Contact forces on a line: energy bounds for AAAABC with masses 1 : 2 : 6

Particles on a continuous line, at zero total momentum, have H = Σpᵢ²/2mᵢ − Σgᵢⱼ δ(xᵢ − xⱼ), with ħ = 1, masses m_A = 1, m_B = 2 and m_C = 6, and couplings g_AA = −1, g_AB = 4, g_AC = 2 and g_BC = 1. Like particles are bosons. Bound the bottom E of the spectrum of AAAABC, and test its stability.

Bounds given as decimals are rounded outwards (lower ones down, upper ones up), and decimal values of ε down. Percentages come from the printed numbers.

Pairs. If the kinetic energy is shared out as Σaᵢⱼpᵢⱼ², with pᵢⱼ conjugate to xᵢ − xⱼ, each attractive pair contributes at least −g²/4a. With μ the reduced mass, the naive a = 1/(10μ) drops the pairs' overall motion, and Hall and Post's a = (mᵢ + mⱼ)/(2μΣm) does not. Their optimized version also mixes spectators' momenta into each pᵢⱼ (particles are numbered alphabetically). Percentages are gaps to the best upper bound, relative to its size.
The attractive pairs AB, AC and BC get a = (3/20, 7/60, 1/15) and E ≥ 4 × (−80/3) + 4 × (−60/7) − 15/4 = −12155/84 (364%), or a = (3/16, 49/144, 2/9) and E ≥ 4 × (−64/3) + 4 × (−144/49) − 9/8 ≥ −98.22 (215%). With p₁₅ = (p₁ − p₅)/2 − (37/125)(p₂ + p₃ + p₄) − (27/125)p₆, p₁₆ = (p₁ − p₆)/2 − (77/244)(p₂ + p₃ + p₄) − (57/244)p₅ and p₅₆ = (p₅ − p₆)/2 − (3/136)(p₁ + p₂ + p₃ + p₄), the shares can be a = (0.51421, 0.26184, 0.093106), rounded down, and E ≥ −49.08 (57%).

Orderings. Cut space into the orderings of the particles, and split each contact's g into shares y and y′ for the two orderings that meet there. In one ordering, give the particles numbers u that step up by y from left to right. Completing the squares |∂ᵢΨ + 2mᵢuᵢΨ|², with Σmu shifted to 0, absorbs those shares and leaves the energy ε = −2[Σmu² − (Σmu)²/Σm], so E ≥ min ε. One choice is y = g/2. Another is Barta's, 2mᵢuᵢ = −∂ᵢ ln ψ for ψ = exp(−Σκᵢⱼ|xᵢ − xⱼ|) with κ = μg, and then ε is ψ's local energy. Mirror images are counted together.
Here κ = −1/2 (AA), 8/3 (AB), 12/7 (AC) and 3/2 (BC).
ordering | ε for y = g/2 | 2mu from ψ | its ε
AAAABC | −52/3 | −121/42, −163/42, −205/42, −247/42, 55/6, 117/14 | −67.72
AAAACB | −4 | −121/42, −163/42, −205/42, −247/42, 75/14, 73/6 | −80.29
AAABAC | −2171/24 | −121/42, −163/42, −205/42, 23/6, −23/42, 117/14 | −33.24
AAABCA | −22 | −121/42, −163/42, −205/42, 23/6, 69/14, 121/42 | −2809/84
AAACAB | −851/24 | −121/42, −163/42, −205/42, 27/14, −103/42, 73/6 | −767/12
AAACBA | −46/3 | −121/42, −163/42, −205/42, 27/14, 41/6, 121/42 | −3337/84
AABAAC | −125/2 | −121/42, −163/42, −3/2, 19/42, −23/42, 117/14 | −18.32
AABACA | −2171/24 | −121/42, −163/42, −3/2, 19/42, 69/14, 121/42 | −18.52
AABCAA | −64/3 | −121/42, −163/42, −3/2, 3/2, 163/42, 121/42 | −24.12
AACAAB | −155/6 | −121/42, −163/42, −3/2, −61/42, −103/42, 73/6 | −52.94
AACABA | −577/8 | −121/42, −163/42, −3/2, −61/42, 41/6, 121/42 | −28.75
ABAAAC | −851/24 | −121/42, −41/6, 61/42, 19/42, −23/42, 117/14 | −22.96
ABAACA | −160/3 | −121/42, −41/6, 61/42, 19/42, 69/14, 121/42 | −1945/84
ACAAAB | −137/8 | −121/42, −69/14, −19/42, −61/42, −103/42, 73/6 | −3977/84
BAAAAC | −28/3 | −73/6, 103/42, 61/42, 19/42, −23/42, 117/14 | −47.15
Halving is limited by AAABAC, where u = (0, −1/2, −1, 1, 3, 4) and E ≥ −2[433/4 − (55/2)²/12] = −2171/24 (190%). Barta's choice is limited by AAAACB, and gives E ≥ −80.29 (158%).

Best shares. Maximizing min ε, with y + y′ ≥ g at each contact, is a convex problem, whose solution is rounded here. The last column compares its multipliers with the orderings' probabilities in the best one-term trial state, each rounded so that they add up to 1.
ordering | y | ε | probability
AAAABC | −0.5, −0.5, −0.5, 3.44, −0.46 | −32.47 | 0.037 / 0.025
AAAACB | −0.5, −0.5, −0.5, 2.5, 1.46 | −32.76 | 0.041 / 0.021
AAABAC | −0.5, −0.5, 2.29, 0.56, 0.44 | −32.62 | 0.040 / 0.041
AAABCA | −0.5, −0.5, 2.77, 0.03, 1.56 | −32.76 | 0.107 / 0.111
AAACAB | −0.5, −0.5, 1.86, −0.5, 2.73 | −32.49 | 0.058 / 0.032
AAACBA | −0.5, −0.5, 2.23, 0.97, 1.27 | −32.59 | 0.113 / 0.102
AABAAC | −0.5, 1.36, 1.71, −0.5, 0.68 | −32.66 | 0.036 / 0.048
AABACA | −0.5, 1.65, 1.23, 0.09, 1.32 | −32.50 | 0.101 / 0.130
AABCAA | −0.5, 2.04, 0.5, 1.91, −0.5 | −32.65 | 0.146 / 0.162
AACAAB | −0.5, 1.32, 0.14, −0.5, 3.05 | −32.56 | 0.057 / 0.037
AACABA | −0.5, 1.62, −0.23, 1.96, 0.95 | −32.53 | 0.114 / 0.119
ABAAAC | 0.53, 2.64, −0.5, −0.5, 0.92 | −32.43 | 0.026 / 0.035
ABAACA | 0.71, 2.35, −0.5, 0.38, 1.08 | −32.62 | 0.076 / 0.096
ACAAAB | 0.84, 0.68, −0.5, −0.5, 3.29 | −32.59 | 0.036 / 0.030
BAAAAC | 3.47, −0.5, −0.5, −0.5, 1.16 | −32.64 | 0.012 / 0.011
So E ≥ −32.76, and with six decimals in y, E ≥ −32.60 (4.6%, 0.1 s).

Upper bounds. The state exp(−Σ c × gap between neighbours) is continuous if each rate c depends only on the two groups that the gap separates, and an ordering then has weight Π1/c, as does its mirror image.
Barta's ψ has c = 121/42 (A|AAABC), 73/6 (B|AAAAC), 117/14 (C|AAAAB), 142/21 (AA|AABC), 68/7 (AB|AAAC), 164/21 (AC|AAAB), 368/21 (BC|AAAA), 163/14 (AAA|ABC) and 347/42 (AAB|AAC), and the weighted mean of its unrounded ε gives E ≤ −29.94. Rates (3.4, 11, 9.2, 7.3, 9.9, 9.1, 15, 11, 9.4) give −30.89, and a sum of six such terms gives −31.18 (9.0 s).

Result. The same method bounds the fragments, whose energies are the break-up thresholds. For the whole cluster, −32.60 ≤ E ≤ −31.18. The thresholds obey E(AAABC) ≥ −26.31, E(AABC) + E(AA) ≥ −18.81, E(AAAAB) ≥ −16.35 and E(AAAB) + E(AC) ≥ −15.15, and the rest are no lower than the last, so AAAABC is stable by at least 4.8.